The ⁴Q terms of g¹¹ with Coulomb repulsion on a sphere: a test of Hund's first rule by pair counting

Eleven electrons occupy the 18 states of one l = 4 shell, without spin–orbit coupling. With n_λ the number of pairs of orbital angular momentum λ,
H = 100 n₀ + 17 n₁ + 20 n₂ − 7 n₃ − n₄ − 17 n₅ − 6 n₆ − 18 n₇ + 20 n₈,
scaled and rounded from Coulomb repulsion on a sphere's surface, less its monopole part. Bound E, the lowest of the nine ⁴Q terms, and compare it with the term that Hund's rules pick.

Bounds are rounded outwards (lower ones down, upper ones up), the certificate's collected terms down, and the distance to Hund's term up. Gaps and percentages come from the printed numbers.

Hund's term ⁸K occurs once and contains the determinant with m = 4, …, −4 up and m = 4, 3 down. That has n₀ = 2/9, n₁ = 11/3, n₂ = 10/9, n₃ = 77/9, n₄ = 2, n₅ = 121/9, n₆ = 26/9, n₇ = 58/3 and n₈ = 34/9, so E(⁸K) ≈ −473.44.

Minimizing ⟨H⟩ over mean n_λ ≥ 0, under conditions that every state obeys, bounds E from below. Of the 55 pairs, spin 3/2 makes Y = n₁ + n₃ + n₅ + n₇ = S(S + 1)/2 + 3·11·9/8 = 39 triplets. L = 12 fixes X = 2 n₁ + 6 n₂ + 12 n₃ + 20 n₄ + 30 n₅ + 42 n₆ + 56 n₇ + 72 n₈ at 156 + 11·9·20 = 2136. So E ≥ −770.4, at n₅ = 360/13, n₆ = 16 and n₇ = 147/13. The squares of the charge and spin multipoles of rank k ≤ 8 can't be negative: G_k = 11 + 2 Σ R_k n_λ ≥ 0 and G′_k = 33 + 2 (Σ_(λ odd) − 3 Σ_(λ even)) R_k n_λ ≥ 0, with the 6j symbol R_k = 9(−1)^λ{4 4 λ; 4 4 k}. The seven holes form pairs too. In a channel of w = 2λ + 1 (singlet) or 3(2λ + 1) (triplet) states, reordering the operators counts h_λ = n_λ + w(1 − 2·11/18) ≥ 0 of them, so n₀ ≥ 2/9, n₁ ≥ 2, n₂ ≥ 10/9, n₃ ≥ 14/3, n₄ ≥ 2, n₅ ≥ 22/3, n₆ ≥ 26/9, n₇ ≥ 10 and n₈ ≥ 34/9. With v particles unpaired (the seniority), the quasi-spin Casimir gives n₀ = (11 − v)(9 − v)/36. The levels divide into 2 with v = 5 and 7 with v = 7, so n₀ ≤ 2/3.

Each step imposes the violated condition that raises the bound most. Only the closest runners-up are named, and bounds come from the unrounded minima.
1. G₂ = 11 + (1540 n₀ + 1309 n₁ + 883 n₂ + 334 n₃ − 230 n₄ − 665 n₅ − 791 n₆ − 392 n₇ + 784 n₈)/770 is −35.1 there. Imposing G₂ ≥ 0 gives E ≥ −545.7, at n₃ ≈ 11.16, n₄ ≈ 13.64, n₇ ≈ 27.84 and n₈ ≈ 2.36. In its place, n₈ ≥ 34/9 would give −667.8, n₁ ≥ 2 would give −704.5 and G′₆ (which was −12) would give −716.6.
2. G₄ = 11 + (2002 n₀ + 1001 n₁ − 299 n₂ − 949 n₃ − 467 n₄ + 581 n₅ + 721 n₆ − 784 n₇ + 196 n₈)/1001 is −27.3 there. Imposing G₄ ≥ 0 gives E ≥ −446.1, at n₁ ≈ 5.84, n₃ ≈ 10.14, n₆ ≈ 14.62, n₇ ≈ 23.02 and n₈ ≈ 1.38. In its place, n₅ ≥ 22/3 would give −492.5, n₈ ≥ 34/9 would give −518.3 and G′₇ (which was −11) would give −518.6.
3. Imposing n₀ ≥ 2/9 gives E ≥ −432.4, at n₀ = 2/9, n₁ ≈ 5.65, n₃ = 757/75, n₆ ≈ 14.50, n₇ ≈ 23.26 and n₈ ≈ 1.28. In its place, n₅ ≥ 22/3 would give −437.4.
4. Imposing n₅ ≥ 22/3 gives E ≥ −423.7, at n₀ = 2/9, n₁ ≈ 1.56, n₃ = 339/25, n₅ = 22/3, n₆ ≈ 10.41, n₇ ≈ 16.54 and n₈ ≈ 5.37. In its place, G₃ (which was −20) would give −424.7.
5. Imposing n₂ ≥ 10/9 gives E ≥ −422.0, at n₀ = 2/9, n₁ ≈ 1.84, n₂ = 10/9, n₃ ≈ 11.85, n₅ = 22/3, n₆ ≈ 9.99, n₇ ≈ 17.98 and n₈ ≈ 4.68. In its place, G′₄ (which was −14) would give −423.0.
6. G′₄ = 33 − (6006 n₀ − 1001 n₁ − 897 n₂ + 949 n₃ − 1401 n₄ − 581 n₅ + 2163 n₆ + 784 n₇ + 588 n₈)/1001 is −10.9 there. Imposing G′₄ ≥ 0 gives E ≥ −421.4, at n₀ = 2/9, n₁ ≈ 3.058, n₂ = 10/9, n₃ ≈ 8.544, n₄ ≈ 2.615, n₅ = 22/3, n₆ ≈ 8.099, n₇ ≈ 20.065 and n₈ ≈ 3.953. In its place, n₄ ≥ 2 would give −421.5.
7. G₃ = 11 − (770 n₀ + 539 n₁ + 167 n₂ − 191 n₃ − 365 n₄ − 245 n₅ + 119 n₆ + 392 n₇ − 196 n₈)/385 is −3.74 there. Imposing G₃ ≥ 0 gives E ≥ −420.1, at n₀ = 2/9, n₁ ≈ 2.29, n₂ = 10/9, n₃ ≈ 9.47, n₄ ≈ 2.30, n₅ ≈ 8.46, n₆ ≈ 7.70, n₇ ≈ 18.79 and n₈ ≈ 4.67.
Now all 25 hold. For a certificate, subtract the conditions with rounded multipliers, collect terms, and give all 55 pairs the lowest coefficient:
H ≥ H − 13.13 G₂ − 4.116 G₄ − 63.22 h₀ − 2.245 h₂ − 0.1374 G′₄ − 0.3373 G₃ + 12.94 (Y − 39) − 0.02702 (X − 2136)
≥ −628.353 + 3.787 n₀ + 3.783 n₁ + 3.788 n₂ + 3.785 n₃ + 3.789 n₄ + 3.785 n₅ + 3.789 n₆ + 3.786 n₇ + 3.788 n₈
≥ −628.353 + 55·3.783 ≥ −420.3. The unrounded certificate, which isn't printed, proves the stronger −420.1.

The best ⁴Q vector in 27 determinants, with n_λ ≈ 0.26, 2.94, 1.46, 6.85, 3.22, 11.29, 5.48, 17.93, 5.59, gives E ≤ −381.9. Its excess of 38.4 over −420.3 comes from the certificate's terms (multiplier times value in the unrounded state), led by 13.13·1.37 for G₂ (47%), 4.116·3.58 for G₄ (38%), 63.22·0.0355 for h₀ (6%), 0.1374·11.1 for G′₄ (4%) and 2.245·0.346 for h₂ (2%). The linear program (4 ms) leaves a gap of 42% of 91.6, that vector's distance to ⁸K. For O cubic in the fermion operators, O†O + OO† ≥ 0 has no three-body part. These T1 and T2 conditions (0.1 s) raise the bound to −398.7 (gap 18%).
So 74.7 ≤ E − E(⁸K) ≤ 91.6, with the lower bound from the run with T1 and T2, whose own certificate isn't printed. The ⁴Q terms obey Hund's first rule, as is proved from step 2 on.

Lower and upper bounds on the lowest term of each of these types, measured from ⁸K:
term | how many | linear program | + T1, T2 | at most
⁴L | 23 | 51.2 | 70.4 | 96.8
⁴M | 22 | 51.5 | 71.3 | 93.5
⁴N | 16 | 52.0 | 72.3 | 92.7
⁴O | 14 | 52.6 | 73.5 | 92.3
⁴Q | 9 | 53.3 | 74.7 | 91.6
⁴R | 7 | 54.0 | 76.1 | 98.2
⁴T | 4 | 54.7 | 77.6 | 93.9
⁴U | 3 | 55.8 | 79.2 | 94.0
⁴V | 1 | 57.0 | 81.1 | 100.0